LiH₂⁴⁺ as a scalene triangle: a lower bound from the local energy of a combination of Slater functions

An electron moves around these fixed nuclei, with positions (x, y, z) in bohr:
  1: charge 3 at (−0.02, −0.02, 0)
  2: charge 1 at (0.57, 0.13, 0)
  3: charge 1 at (0.08, 0.43, 0)
E is the ground-state energy. In atomic units, without the constant repulsion between the nuclei, H = −∇²/2 + V, where V is the sum over the nuclei of −(charge)/(distance from the nucleus). Write Δ for ∇².
A variational calculation with many Gaussians gives E ≈ −8.174 (computed). The task is to prove a lower bound without a basis set.

Terms that are alike share a coefficient, and are written as sums:
  Σ is over all the nuclei
  Σ_A is over nucleus 1
  Σ_B is over nucleus 2
  Σ_C is over nucleus 3
  Σ_K is over the pair (1, 3), 0.46 apart
  Σ_L is over the pair (2, 3), 0.57 apart
  Σ_M is over the pair (1, 2), 0.61 apart
  Σ_T is over the triple (1, 2, 3)
Inside a sum, a, b and d are the electron's distances from the first, second and third nucleus. So |∇a| = 1 and Δa = 2/a, and c = ∇a·∇b is the cosine of the angle between the directions to the two nuclei. Also r² = x² + y² + z².

For a positive function P, which may have cusps but no kink across a surface, the local energy of φ = P is
  W = Hφ/φ = V − ΔP/(2P).
For any state ψ, integration by parts gives ⟨ψ|H − W|ψ⟩ = ∫|∇ψ − ψ∇φ/φ|²/2 ≥ 0, so E ≥ inf W (Barta's inequality). If P is a linear combination of fixed functions, W ≥ a given bound is one linear constraint on the coefficients for each point, so the best bound comes from linear programs, and needs no integrals. Only a few constraints are active. Adding a multiple of f to P changes W at the rate ((V − W)f − Δf/2)/P. The sum of these rates, weighted by the active constraints' Lagrange multipliers, is the rate at which the best bound starts to change, so it gives the coefficient's sign. The exception is an f that outgrows P far away, as a negative coefficient would then make P negative. Limits are for ε → 0⁺. Where W diverges, the constraint is that its leading coefficient is not negative, and the rates are those of that coefficient. The rates use the printed coefficients. Multipliers and optimized values are only computed. The multipliers add up to 1, apart from those where W diverges, and negligible ones are left out. “Proved” means that P > 0 and W ≥ the bound were verified for all configurations by interval arithmetic on boxes, with 1/r as a coordinate far away, and with each pole bounded through its coefficient. Proved bounds are rounded down, and the gaps and their percentages come from the bounds and E as printed.

Far away, W tends to −k²/2 if P falls off as exp(−kr), so the bound can only approach E if k ≤ √(−2E) ≈ 4.04. Start with equal orbitals on all the nuclei, P = Σ(exp(−3.4a)). At a nucleus, W has a pole with coefficient 3.4/P minus the charge. For one nucleus of each kind:
  nucleus 1: P ≈ 1.335, coefficient −0.453
  nucleus 2: P ≈ 1.268, coefficient 1.681
  nucleus 3: P ≈ 1.350, coefficient 1.519
A negative pole leaves W unbounded below, so this gives no bound.

Each new term comes from a scan of simple ones, with exponents and constants sized from the variational calculation. Every candidate in turn is added, with all the coefficients roughly optimized, and is set aside if that fails or makes them very large. One of the rest is picked by how close its bound comes to the computed E, with a penalty for a long formula. The other candidates shown are sampled afterwards, favouring those that gain, but leaving out any that beat it or nearly tie. Pairs of the candidates shown are tried too, though some may be skipped. A pair is kept only if it looks clearly better than those tried that include the term picked and have no tiny coefficient. The search also tries dropping a term that it added earlier. These tries are reported only when they are adopted.

Round 1. About 130 candidates are tried for a term βf, including these:
  f = Σ_K(exp(−3.4a − 1.7b)), Δf = Σ_K((−6.8/a − 3.4/b + 2.89(5 + 4c)) exp(−3.4a − 1.7b)).
  f = Σ_K(exp(−3.4a)/(1 + b)), Δf = Σ_K((−6.8/(a(1 + b)) + 11.56/(1 + b) − 2/(b(1 + b)²) + 6.8c/(1 + b)² + 2/(1 + b)³) exp(−3.4a)).
  f = z² exp(−6√(0.2 + r²)), Δf = (2 + 36r²z²/(0.2 + r²) + 6r²z²/((0.2 + r²)√(0.2 + r²)) − 42z²/√(0.2 + r²)) exp(−6√(0.2 + r²)).
  f = Σ_K(b² exp(−3.4a)), Δf = Σ_K((6 − 6.8b²/a + 11.56b² − 13.6bc) exp(−3.4a)). It outgrows P far away, so β ≥ 0.
  f = Σ_L((b² − a²) exp(−6b)), Δf = Σ_L((12a²/b − 36b − 36a² + 24ac + 36b²) exp(−6b)).
  f = Σ_A(a² exp(−3.4a)), Δf = Σ_A((6 − 20.4a + 11.56a²) exp(−3.4a)). It outgrows P far away, so β ≥ 0.
  f = Σ_L((a − b) exp(−3.4a)), Δf = Σ_L((2/a − 2/b − 13.6 + 6.8b/a + 11.56a − 11.56b + 6.8c) exp(−3.4a)).
With all the coefficients optimized again:
  f | best β | bound
  Σ_K(exp(−3.4a − 1.7b)) | 4.9 | −10.9
  Σ_K(exp(−3.4a)/(1 + b)) | 5.3 | −10.2
  z² exp(−6√(0.2 + r²)) | no bound
  Σ_K(b² exp(−3.4a)) | 7.1 | −27.9
  Σ_L((b² − a²) exp(−6b)) | no bound
  Σ_A(a² exp(−3.4a)) | no bound
  Σ_L((a − b) exp(−3.4a)) | −11 | −69.6
Keep Σ_K(exp(−3.4a)/(1 + b)), so that P = Σ(exp(−3.4a)) + β Σ_K(exp(−3.4a)/(1 + b)).
With β = 5, E ≥ −10.16 is proved, which leaves a gap of 2.0 to the computed E.
At the optimum, the active constraint is:
  (1) (0.31, 0.04, 0), 0.28 from nucleus 2: multiplier 1

Round 2. About 130 candidates are tried for a term γf, including these:
  f = Σ_L(exp(−3.4b)/(0.5 + a)), Δf = Σ_L((−6.8/(b(0.5 + a)) + 11.56/(0.5 + a) − 2/(a(0.5 + a)²) + 6.8c/(0.5 + a)² + 2/(0.5 + a)³) exp(−3.4b)).
  f = Σ_M(exp(−3a − 3b)), Δf = Σ_M((−6/a − 6/b + 18 + 18c) exp(−3a − 3b)).
  f = Σ_K((a² − b²) exp(−6a)), Δf = Σ_K((−36a + 12b²/a + 36a² − 36b² + 24bc) exp(−6a)).
  f = z² exp(−3.4√(0.2 + r²))/(0.2 + r²), Δf = (2/(0.2 + r²) − 23.8z²/((0.2 + r²)√(0.2 + r²)) − 14z²/(0.2 + r²)² + 11.56r²z²/(0.2 + r²)² + 17r²z²/((0.2 + r²)²√(0.2 + r²)) + 8r²z²/(0.2 + r²)³) exp(−3.4√(0.2 + r²)).
  f = Σ_M((b − a) exp(−3.4b)), Δf = Σ_M((−2/a + 2/b − 13.6 + 6.8a/b − 11.56a + 11.56b + 6.8c) exp(−3.4b)).
  f = Σ_M(ab exp(−5a − 5b)), Δf = Σ_M((2a/b + 2b/a − 10a(2 + c) − 10b(2 + c) + 2c + 50ab(1 + c)) exp(−5a − 5b)).
With all the coefficients optimized again:
  f | rate at (1) | best γ | bound
  Σ_L(exp(−3.4b)/(0.5 + a)) | 0.13 | no gain (meaning under about 1% of what is left to gain)
  Σ_M(exp(−3a − 3b)) | 1.2 | 2.4 | −9.22
  Σ_K((a² − b²) exp(−6a)) | 0.17 | 1.1 | −9.99
  z² exp(−3.4√(0.2 + r²))/(0.2 + r²) | −0.26 | −1.1 | −9.87
  Σ_M((b − a) exp(−3.4b)) | 1.2 | 0.72 | −9.34
  Σ_M(ab exp(−5a − 5b)) | 0.037 | 38 | −9.04
Keep Σ_M(ab exp(−5a − 5b)), so that P = Σ(exp(−3.4a)) + β Σ_K(exp(−3.4a)/(1 + b)) + γ Σ_M(ab exp(−5a − 5b)).
With γ = 40 and β = 6.5, E ≥ −9.05 is proved, which leaves a gap of 0.88.
At the optimum, the active constraints are:
  (1) (0.24, 0.17, 0.41), 0.51 from nucleus 3: multiplier 0.98
  (2) (0.15, −0.09, 0), 0.18 from nucleus 1: multiplier 0.02
  (3) (ε − 0.02, −0.02, 0), on nucleus 1: the coefficient of 1/ε in W, multiplier 0.49

Round 3. About 130 candidates are tried for a term δf, including these:
  f = Σ_M(exp(−1.7a − 3.4b)), Δf = Σ_M((−3.4/a − 6.8/b + 2.89(5 + 4c)) exp(−1.7a − 3.4b)).
  f = Σ_L(exp(−3.4a − 1.7b)), Δf = Σ_L((−6.8/a − 3.4/b + 2.89(5 + 4c)) exp(−3.4a − 1.7b)).
  f = z² exp(−3.4√(0.5 + r²))/(0.5 + r²), Δf = (2/(0.5 + r²) − 23.8z²/((0.5 + r²)√(0.5 + r²)) − 14z²/(0.5 + r²)² + 11.56r²z²/(0.5 + r²)² + 17r²z²/((0.5 + r²)²√(0.5 + r²)) + 8r²z²/(0.5 + r²)³) exp(−3.4√(0.5 + r²)).
  f = Σ_K(exp(−3a − 3b)), Δf = Σ_K((−6/a − 6/b + 18 + 18c) exp(−3a − 3b)).
  f = Σ_M((a² − b²) exp(−10a)), Δf = Σ_M((−60a + 20b²/a + 100a² − 100b² + 40bc) exp(−10a)).
  f = y² exp(−3.4√(0.5 + r²))/(0.5 + r²), Δf = (2/(0.5 + r²) − 23.8y²/((0.5 + r²)√(0.5 + r²)) − 14y²/(0.5 + r²)² + 11.56r²y²/(0.5 + r²)² + 17r²y²/((0.5 + r²)²√(0.5 + r²)) + 8r²y²/(0.5 + r²)³) exp(−3.4√(0.5 + r²)).
  f = Σ_C(exp(−3.4a)/(0.5 + a)), Δf = Σ_C((−6.8/(a(0.5 + a)) + 11.56/(0.5 + a) − 2/(a(0.5 + a)²) + 6.8/(0.5 + a)² + 2/(0.5 + a)³) exp(−3.4a)).
With all the coefficients optimized again:
  f | rates at (1), (2), (3) | weighted sum | best δ | bound
  Σ_M(exp(−1.7a − 3.4b)) | 0.0016, 0.069, −0.028 | −0.011 | no gain
  Σ_L(exp(−3.4a − 1.7b)) | −0.014, −0.25, −0.030 | −0.033 | no gain
  z² exp(−3.4√(0.5 + r²))/(0.5 + r²) | 0.084, −0.048, 0 | 0.081 | 0.23 | −9.03
  Σ_K(exp(−3a − 3b)) | −0.12, −0.10, −0.00011 | −0.12 | −1.6 | −8.90
  Σ_M((a² − b²) exp(−10a)) | 0.030, 0.53, −0.45 | −0.18 | no gain
  y² exp(−3.4√(0.5 + r²))/(0.5 + r²) | −0.030, −0.041, −0.000037 | −0.030 | −1.0 | −9.02
  Σ_C(exp(−3.4a)/(0.5 + a)) | −0.28, −0.65, −0.11 | −0.34 | −0.23 | −8.96
Keep Σ_K(exp(−3a − 3b)), so that P = Σ(exp(−3.4a)) + β Σ_K(exp(−3.4a)/(1 + b)) + γ Σ_M(ab exp(−5a − 5b)) + δ Σ_K(exp(−3a − 3b)).
With δ = −1.6, γ = 50 and β = 7.6, E ≥ −8.92 is proved, which leaves a gap of 0.75.
At the optimum, the active constraints are:
  (1) (0.23, 0.28, 0.34), 0.40 from nucleus 3: multiplier 0.69
  (2) (0.28, 0.26, 0), 0.26 from nucleus 3: multiplier 0.3
  (3) (0.47, 0.12, 0), 0.10 from nucleus 2: multiplier 0.01
  (4) (ε − 0.02, −0.02, 0), on nucleus 1: the coefficient of 1/ε in W, multiplier 1.3

Round 4. So far k = 3.4. Try other values in P = Σ(exp(−ka)) + β Σ_K(exp(−ka)/(1 + b)) + γ Σ_M(ab exp(−5a − 5b)) + δ Σ_K(exp(−3a − 3b)), optimizing the coefficients for each:
  k = 2.9: set aside (meaning that the optimization failed, or made a coefficient far larger)
  k = 3.2: set aside
  k = 3.4: −8.90
  k = 3.5: −8.98
  k = 3.8: −9.52
  k = 4: −9.94
So k stays at 3.4.

Round 5. About 120 candidates are tried for a term ηf, including these:
  f = Σ_L((a − b)² exp(−1.7a − 1.7b)), Δf = Σ_L((4(a − b)/a − 3.4(a − b)²/a − 4(a − b)/b − 3.4(a − b)²/b + 4(1 − c) + 5.78(1 + c)(a − b)²) exp(−1.7a − 1.7b)).
  f = Σ_L((b − a) exp(−3.4b)), Δf = Σ_L((−2/a + 2/b − 13.6 + 6.8a/b − 11.56a + 11.56b + 6.8c) exp(−3.4b)).
  f = Σ_M((a − b)² exp(−1.7a − 1.7b)), Δf = Σ_M((4(a − b)/a − 3.4(a − b)²/a − 4(a − b)/b − 3.4(a − b)²/b + 4(1 − c) + 5.78(1 + c)(a − b)²) exp(−1.7a − 1.7b)).
  f = Σ_B(exp(−3.4a)), Δf = Σ_B((11.56 − 6.8/a) exp(−3.4a)).
With all the coefficients optimized again:
  f | rates at (1), (2), (3), (4) | weighted sum | best η | bound
  Σ_L((a − b)² exp(−1.7a − 1.7b)) | −0.21, −0.58, 0.82, −0.0017 | −0.31 | −0.72 | −8.77
  Σ_L((b − a) exp(−3.4b)) | 0.34, 0.99, 0.97, 0.015 | 0.56 | 0.40 | −8.77
  Σ_M((a − b)² exp(−1.7a − 1.7b)) | −0.16, −0.31, 0.78, 0.043 | −0.14 | −2.1 | −8.74
  Σ_B(exp(−3.4a)) | −0.048, −0.060, 6.7, −0.062 | −0.065 | no gain
Keep Σ_M((a − b)² exp(−1.7a − 1.7b)), so that P = Σ(exp(−3.4a)) + β Σ_K(exp(−3.4a)/(1 + b)) + γ Σ_M(ab exp(−5a − 5b)) + δ Σ_K(exp(−3a − 3b)) + η Σ_M((a − b)² exp(−1.7a − 1.7b)).
With η = −2, δ = −1.7, γ = 18 and β = 6.6, E ≥ −8.75 is proved, which leaves a gap of 0.58.
At the optimum, the active constraints are:
  (1) (0.28, 0.26, 0), 0.26 from nucleus 3: multiplier 0.53
  (2) (0.06, −0.12, 0), 0.13 from nucleus 1: multiplier 0.42
  (3) (0.5, 0.13, 0), 0.070 from nucleus 2: multiplier 0.05

Round 6. About 120 candidates are tried for a term ζf, including these:
  f = Σ_M(exp(−3a − 3b)).
  f = Σ_T(exp(−1.2a − 1.2b − 1.2d)).
  f = Σ_L((b − a) exp(−3.4b)).
  f = Σ_K((b² − a²) exp(−6b)), Δf = Σ_K((12a²/b − 36b − 36a² + 24ac + 36b²) exp(−6b)).
  f = Σ_A(a² exp(−3.4a)). It outgrows P far away, so ζ ≥ 0.
  f = y exp(−3.4√(0.5 + r²))/(0.5 + r²), Δf = (−17y/((0.5 + r²)√(0.5 + r²)) − 10y/(0.5 + r²)² + 11.56r²y/(0.5 + r²)² + 17r²y/((0.5 + r²)²√(0.5 + r²)) + 8r²y/(0.5 + r²)³) exp(−3.4√(0.5 + r²)).
With all the coefficients optimized again:
  f | rates at (1), (2), (3) | weighted sum | best ζ | bound
  Σ_M(exp(−3a − 3b)) | 0.30, 0.12, 3.5 | 0.38 | 0.48 | −8.64
  Σ_T(exp(−1.2a − 1.2b − 1.2d)) | 0.77, −0.54, 1.3 | 0.25 | 1.3 | −8.62
  Σ_L((b − a) exp(−3.4b)) | 1.1, 0.093, 1.4 | 0.69 | 0.34 | −8.60
  Σ_K((b² − a²) exp(−6b)) | 0.26, −0.020, 0.075 | 0.13 | 0.78 | −8.64
  Σ_A(a² exp(−3.4a)) | −0.084, −0.40, −0.30 | −0.23 | no gain
  y exp(−3.4√(0.5 + r²))/(0.5 + r²) | 0.095, −0.014, −0.022 | 0.043 | 0.52 | −8.72
Keep Σ_L((b − a) exp(−3.4b)), so that P = Σ(exp(−3.4a)) + β Σ_K(exp(−3.4a)/(1 + b)) + γ Σ_M(ab exp(−5a − 5b)) + δ Σ_K(exp(−3a − 3b)) + η Σ_M((a − b)² exp(−1.7a − 1.7b)) + ζ Σ_L((b − a) exp(−3.4b)).
With ζ = 0.34, η = −1.6, δ = −1.7, γ = 24 and β = 7.2, E ≥ −8.62 is proved, which leaves a gap of 0.45.

In all, P = Σ(exp(−3.4a)) + 7.2 Σ_K(exp(−3.4a)/(1 + b)) + 24 Σ_M(ab exp(−5a − 5b)) − 1.7 Σ_K(exp(−3a − 3b)) − 1.6 Σ_M((a − b)² exp(−1.7a − 1.7b)) + 0.34 Σ_L((b − a) exp(−3.4b))
gives E ≥ −8.62. The gap is 5.5% of the binding energy, −E.